Exactly solvable pieces for the SU(4) Heisenberg model on a bond-depleted body-centred cubic lattice, J = (1, 2/3, 2/3)

SU(4) spins, each with four colours, sit on an infinite body-centred cubic lattice with 1/16 of its bonds removed. Its 3D cell has four sites (A1 to A3, B), and A2(0,−1,0) is A2 shifted by (0,−1,0) cells. Each cell's 15 bonds form three symmetry classes:
class 1, J₁ = 1: A1–A2(0,−1,0), A1–A2(1,−1,1), A1–A3, A1–A3(0,−1,1), A2–A3, A2–A3(−1,1,0) (making a connected net)
class 2, J₂ = 2/3: A1–B, A1–B(1,−1,0), A2–B, A2–B(0,1,−1), A3–B(1,0,0), A3–B(0,0,−1) (making separate nets)
class 3, J₃ = 2/3: A1–A1(1,0,0), A2–A2(1,0,0), A3–A3(1,0,0) (making chains)
H = Σ J Pᵢⱼ counts each bond once, and Pᵢⱼ swaps two sites' colours. Bound the ground-state energy per site, e.

Decimal bounds are rounded outwards (lower ones down, upper ones up). Gaps and percentages come from the printed numbers.

Let pₖ be the mean of ⟨P⟩ over class k. The classes have 3/2, 3/2 and 3/4 bonds per site, so e = (3/2)p₁ + p₂ + (1/2)p₃. An operator inequality on a small piece, averaged over its symmetry copies, constrains p₁, p₂ and p₃ in any state. Minimizing e under such constraints gives a lower bound. A piece's sites are numbered as listed. The sum C of all swaps within a set equals Σ (column − row) over the boxes of its Young diagram, which has at most four rows, and subsets' diagrams combine by the Littlewood–Richardson rule. Diagrams are given by row lengths, in the order of the C terms.

Single bonds allow −1 ≤ p₁, p₂, p₃ ≤ 1, so e ≥ −3, with the optimum p = (−1, −1, −1).

Stars.
(a) On the six-arm star {B, A1, A2, A3(−1,0,0), A3(0,0,1), A1(−1,1,0), A2(0,−1,1)}, P₁₂+P₁₃+P₁₄+P₁₅+P₁₆+P₁₇ = C(1…7) − C(2…7) has minimum −3, at [2³,1] [2³] (C = −6, −3), [3,2,1,1] [3,2,1] (C = −3, 0) and [4,1³] [4,1,1] (C = 0, 3), and next −2. Its six bonds of class 2 give 6p₂ ≥ −3, which the last optimum's −6 violates.
(b) The six-arm star {A1, A3, B, A2(0,−1,0), A3(0,−1,1), B(1,−1,0), A2(1,−1,1)} has the levels of (a). Its bonds 1–2, 1–4, 1–5, 1–7 (class 1) and 1–3, 1–6 (class 2) give 4p₁ + 2p₂ ≥ −3, which the last optimum's −6 violates.
(c) On the eight-arm star {A1, A3, B, A1(1,0,0), A1(−1,0,0), A2(0,−1,0), A3(0,−1,1), B(1,−1,0), A2(1,−1,1)}, P₁₂+P₁₃+P₁₄+P₁₅+P₁₆+P₁₇+P₁₈+P₁₉ = C(1…9) − C(2…9) has minimum −3, at [3,3,2,1] [3,3,2] (C = −3, 0), [4,2,2,1] [4,2,2] (C = −1, 2), [4,3,1,1] [4,3,1] (C = 1, 4) and others, and next −2. Its bonds 1–2, 1–6, 1–7, 1–9 (class 1), 1–3, 1–8 (class 2) and 1–4, 1–5 (class 3) give 4p₁ + 2p₂ + 2p₃ ≥ −3, which the last optimum's −8 violates.
By (a), (b) and (c), e = (1/24)(6p₂) + (1/8)(4p₁ + 2p₂) + (1/4)(4p₁ + 2p₂ + 2p₃) ≥ −1/8 − 3/8 − 3/4 = −5/4, now at p = (−1/2, −1/2, 0).

Complete multipartite pieces.
(d) On the complete bipartite graph of 2 + 3 sites {A1, A3(−1,0,0), A3, B, A2(0,−1,0)}, P₁₃+P₁₄+P₁₅+P₂₃+P₂₄+P₂₅ = C(1…5) − C(3…5) − C(1,2) has minimum −4, at [2,1³] [2,1] [1,1] (C = −5, 0, −1), and next −3, for example at [2,1³] [1³] [2] (C = −5, −3, 1). Its bonds 1–3, 1–5, 2–5 (class 1), 1–4, 2–4 (class 2) and 2–3 (class 3) give 3p₁ + 2p₂ + p₃ ≥ −4, which the last optimum's −5/2 satisfies.
They gain nothing, as p = (−1/2, −1/2, 0) still satisfies all 9 inequalities kept for these pieces. The others aren't listed here.

Trial states give upper bounds.
A group of n sites, antisymmetrized in n colours, has P = −1 inside. Between groups of n and m sites with s colours in common, ⟨P⟩ = s/(nm).
Colour {A1, B(1,−1,0)} with 1,2, {A2, A3(−1,1,0)} with 3,4, {A3, A1(0,1,−1)} with 3,4 and {B, A2(0,−1,1)} with 1,2, and repeat by (2,0,0), (1,−1,1) and (0,1,0). Then p₁ = (2 × (−1) + 8 × 0 + 2 × 1/2)/12 = −1/12, p₂ = (2 × (−1) + 8 × 0 + 2 × 1/2)/12 = −1/12 and p₃ = (4 × 0 + 2 × 1/2)/6 = 1/6, so e ≤ −1/8 = −0.125.
Colour {A1, A2, A3, B} with 1,2,3,4, and repeat in every cell. Then p₁ = (2 × (−1) + 4 × 1/4)/6 = −1/6, p₂ = (2 × (−1) + 4 × 1/4)/6 = −1/6 and p₃ = 1/4, so e ≤ −7/24 < −0.2916.
Random colours have e = 3/4, and the second state gains 25/24 on that.

Each row keeps the pieces above it, except in the last column. Gaps run from the exact fractions above to the −7/24 of the second state, relative to that gain.
pieces added | inequalities kept for these pieces (the strongest for each left side) | e ≥ | gap | e ≥ from these and single bonds
single bonds | 6 | −3.0000 | 260% | −3.0000
stars | 18 | −1.2500 | 92% | −1.2500
complete multipartite pieces | 9 | −1.2500 | 92% | −2.0000
The last column also rests on:
  for complete multipartite pieces, e = (1/2)(3p₁ + 2p₂ + p₃) ≥ −2
Of the inequalities kept in all rows together, 23 aren't printed above, as no bound in the table needs them.

So −1.2500 ≤ e ≤ −0.2916. The second state leaves slack 2 in (a), 2 in (b) and 5/2 in (c). Multiplied by 1/24, 1/8 and 1/4, that is 9%, 26% and 65% of the gap of 23/24. With e ≤ −7/24, the inequalities above force p₁ ≤ 0.473; p₂ ≥ −0.500.

With unweighted pieces alone, the bound depends on the number of colours as follows:
colours | inequalities that decide | e ≥
2 | 6p₂ ≥ −1 (six-arm star); 4p₁ + 2p₂ ≥ −1 (six-arm star); 4p₁ + 2p₂ + 2p₃ ≥ −1 (eight-arm star) | −5/12
3 | 6p₂ ≥ −2 (six-arm star); 4p₁ + 2p₂ ≥ −2 (six-arm star); 4p₁ + 2p₂ + 2p₃ ≥ −2 (eight-arm star) | −5/6
4 | 6p₂ ≥ −3 (six-arm star); 4p₁ + 2p₂ ≥ −3 (six-arm star); 4p₁ + 2p₂ + 2p₃ ≥ −3 (eight-arm star) | −5/4
5 | 6p₂ ≥ −4 (six-arm star); 4p₁ + 2p₂ ≥ −4 (six-arm star); 4p₁ + 2p₂ + 2p₃ ≥ −4 (eight-arm star) | −5/3
6 | 6p₂ ≥ −5 (six-arm star); 4p₁ + 2p₂ ≥ −5 (six-arm star); 4p₁ + 2p₂ + 2p₃ ≥ −5 (eight-arm star) | −25/12
8 | p₁ ≥ −1 (bond); p₂ ≥ −1 (bond); 4p₁ + 2p₂ + 2p₃ ≥ −7 (eight-arm star) | −11/4